Choosing moments to bound the energy of a C₁₄H₁₂ non-Kekulé diradical with two hexagons in the extended Hubbard model

The molecule is C₁₄H₁₂, with the SMILES [CH2]C(=C)c1cccc2cc([CH2])ccc12. Its 14 carbons, numbered in that order, have one π orbital each, and the 15 bonds are 1–2–3, 4–5–…–11, 12–13–14, 2–4, 4–14, 8–14 and 10–12. The Hamiltonian is H = −t Σ hᵢⱼ + U Σ nᵢ↑nᵢ↓ + V Σ (nᵢ − 1)(nⱼ − 1), where hᵢⱼ = Σσ (c†ᵢσ cⱼσ + h.c.) hops along a bond. Here t = 1, U = 6 and V = 1 on the bonds, so energies are in units of t.

E₀ is the lowest energy of this finite lattice model with 14 π electrons. Which of nine families of constraints raise a lower bound on it most cheaply?

Bounds are rounded outwards (lower ones down, upper ones up), and in the table of candidates, shares between 1.5% and 2% are rounded down. Unless stated otherwise, gaps and percentages come from the printed numbers.

The Hückel levels are ±2.405, ±1.919, ±1.576, ±1.237, ±1.075, ±0.603 and 0 (twice), so 14 free electrons leave an open shell, with two in the two orbitals at 0, at a total of −17.63. With the interaction, the best determinant found, which breaks spin symmetry with |n↑ − n↓| up to 0.93, gives E₀ ≤ −5.6375, and a matrix-product state of bond dimension 200 gives E₀ ≤ −6.9077. Their difference, 1.2702, serves as the correlation energy.

A ground state makes the matrix ⟨A†B⟩ positive semidefinite for A, B in any list of operators, and has ⟨A†(Σnᵢ − 14)⟩ = 0, so the least ⟨H⟩ under these conditions is a lower bound. The first list has 1, cᵢσ, nᵢ, nᵢ↑nᵢ↓, cᵢ↑cᵢ↓, the spins Sᵢ and their adjoints. Averaging over spin rotations, particle–hole conjugation and the symmetry (1↔3) leaves 371 unknown moments, and the bound is −17.6299, which up to rounding is no better than dropping the interaction. No state has the optimal moments found. They make atom 2 empty, single and double with probabilities p₀ = 0.000, p₁ = 1.000 and p₂ = 0.000, for which Cauchy–Schwarz limits √(⟨h₁₂⟩² + ⟨h₂₃⟩² + ⟨h₂₄⟩²) to √(8p₁)(√p₀ + √p₂) = 0.00, yet they have √(1.314² + 1.314² + 0.724²) = 1.99.

At atom 2 the equations of motion are
  [c₂↑, H] = −c₁↑ − c₃↑ − c₄↑ + 6n₂↓c₂↑ + φc₂↑,
  [n₂↓c₂↑, H] = 6n₂↓c₂↑ + φn₂↓c₂↑ − (n₂↓c₁↑ − S⁻₂c₁↓ + c†₁↓c₂↑c₂↓) − (n₂↓c₃↑ − S⁻₂c₃↓ + c†₃↓c₂↑c₂↓) − (n₂↓c₄↑ − S⁻₂c₄↓ + c†₄↓c₂↑c₂↓),
where φ = (n₁ − 1) + (n₃ − 1) + (n₄ − 1) is the potential of the other atoms.
They suggest some of these nine candidates, each taken together with adjoints, spin-rotated images and i ↔ j:
- Hubbard operators: nᵢ↓cᵢ↑ on the 14 atoms
- bond hops: c†ᵢσ cⱼσ′ on the 15 bonds
- spin-dressed electrons: Sᶻᵢcⱼ↑ + S⁻ᵢcⱼ↓ on the 15 bonds
- pair-dressed holes: c†ⱼ↓cᵢ↑cᵢ↓ on the 15 bonds
- electron triples: cᵢ↑cᵢ↓cⱼ↑ on the 15 bonds
- spin twists: Sᵢ×Sⱼ on the 15 bonds
- distant spin dressings: Sᶻᵢcₖ↑ + S⁻ᵢcₖ↓ on the 21 pairs i, k two bonds apart
- distant charge dressings: nᵢcₖ↑ on the 21 pairs i, k two bonds apart
- two-site density matrices: ρ ⪰ 0 on the 15 bonds

Each round tries every candidate left. The table gives the share of the remaining gap that it closes, and in brackets the moments that it adds. Of those that close at least 2% and a third of the round's largest share, the best per added moment is kept. A row ends when its family is kept. We stop after six rounds. Figures for sets whose bounds aren't printed use unrounded values.

candidate | round 1 | round 2 | round 3 | round 4 | round 5 | round 6
Hubbard operators | 70% (115) | 62% (101)
bond hops | 82% (503) | 75% (503) | 43% (503) | 42% (483) | 41% (627)
spin-dressed electrons | 0% (333) | 31% (319) | 45% (474)
pair-dressed holes | 39% (300) | 18% (300) | 6% (455) | 1.5% (782) | 1% (782) | 5% (742)
electron triples | 0% (217) | 8% (203) | 0% (203) | 0% (203) | 0% (203) | 3% (183)
spin twists | 0% (92) | 16% (92) | 2% (92) | 14% (92)
distant spin dressings | 0% (549) | 12% (549) | 12% (761) | 24% (1232) | 11% (1232) | 17% (1193)
distant charge dressings | 0% (549) | 5% (549) | 30% (761) | 23% (1221) | 21% (1221) | 15% (1221)
two-site density matrices | 28% (14)

round | added | moments | largest block | seconds for the kept set | E₀ ≥ | gap/correlation energy
1 | two-site density matrices | 385 | 14 | 0.5 | −14.5970 | 605%
2 | Hubbard operators | 486 | 26 | 0.5 | −9.7939 | 227%
3 | spin-dressed electrons | 960 | 54 | 1.2 | −8.4998 | 125%
4 | spin twists | 1052 | 54 | 1.3 | −8.2690 | 107%
5 | bond hops | 1679 | 54 | 3.8 | −7.7169 | 64%
6 | distant spin dressings | 2872 | 93 | 14 | −7.5766 | 53%

The spin-dressed electrons work together with the two-site density matrices: they raise the bound by under 0.001 in round 1, but by 2.412 in round 2. Once the Hubbard operators are in, the gain from bond hops falls from 5.802 to 1.236. Leaving one family out of the final set multiplies its gap by 1.19 (two-site density matrices), 1.63 (Hubbard operators), 1.70 (spin-dressed electrons), 1.02 (spin twists), 1.81 (bond hops) and 1.21 (distant spin dressings).

Here are some uncertified moments of the optima found, beside the symmetry-averaged trial state's. Spin correlations are left out where the energy needn't fix them yet.

moment | round 1 | round 2 | round 6 | trial state
⟨n₁↑n₁↓⟩ | 0.047 | 0.045 | 0.043 | 0.040
⟨n₂↑n₂↓⟩ | 0.047 | 0.111 | 0.094 | 0.092
⟨n₄↑n₄↓⟩ | 0.051 | 0.111 | 0.101 | 0.093
⟨n₅↑n₅↓⟩ | 0.056 | 0.096 | 0.082 | 0.078
⟨n₆↑n₆↓⟩ | 0.056 | 0.096 | 0.083 | 0.080
⟨h₁₂⟩ | 1.173 | 1.046 | 0.878 | 0.878
⟨h₂₄⟩ | 1.054 | 0.718 | 0.639 | 0.564
⟨h₄₅⟩ | 1.207 | 1.071 | 0.945 | 0.900
⟨h₄,₁₄⟩ | 1.038 | 0.902 | 0.846 | 0.771
⟨h₅₆⟩ | 1.261 | 1.034 | 0.906 | 0.848
⟨S₁·S₂⟩ | – | – | −0.370 | −0.382
⟨S₂·S₄⟩ | – | – | −0.169 | −0.155
⟨S₄·S₅⟩ | – | – | −0.354 | −0.358
⟨S₄·S₁₄⟩ | – | – | −0.269 | −0.265

The mean occupations per one-electron orbital, each rounded on its own, are:

level | round 1 | round 2 | round 6 | trial state
−2.405 | 1.989 | 1.925 | 1.817 | 1.803
−1.919 | 1.989 | 1.881 | 1.766 | 1.739
−1.576 | 1.984 | 1.841 | 1.734 | 1.694
−1.237 | 1.962 | 1.786 | 1.698 | 1.626
−1.075 | 1.986 | 1.737 | 1.668 | 1.593
−0.603 | 1.962 | 1.575 | 1.526 | 1.460
0.000 | 1.000 | 1.000 | 1.000 | 1.000
0.603 | 0.038 | 0.425 | 0.474 | 0.540
1.075 | 0.014 | 0.263 | 0.332 | 0.407
1.237 | 0.038 | 0.214 | 0.302 | 0.374
1.576 | 0.016 | 0.159 | 0.266 | 0.306
1.919 | 0.011 | 0.119 | 0.234 | 0.261
2.405 | 0.011 | 0.075 | 0.183 | 0.197

With the multipliers checked in interval arithmetic, the families kept give −7.5766 ≤ E₀ ≤ −6.9077. For other values of V, here is the bracket with the first list and Hubbard operators, and the share of it that one more family closes.

V | 0 | 0.75 | 1.5 | 3 | 6
E₀ ≤ | −6.046 | −6.667 | −7.433 | −10.607 | −44.192
E₀ ≥ | −7.705 | −9.393 | −11.808 | −20.593 | −54.452
bond hops | 3% | 39% | 61% | 71% | 36%
spin-dressed electrons | 52% | 29% | 13% | 2% | 2%
pair-dressed holes | 5% | 3% | 1% | 0.5% | 2%
electron triples | 0% | 8% | 12% | 14% | 3%
spin twists | 0% | 0% | 0% | 0% | 0%
distant spin dressings | 22% | 15% | 9% | 2% | 0.5%
distant charge dressings | 2% | 30% | 48% | 64% | 38%
two-site density matrices | 0% | 8% | 12% | 14% | 3%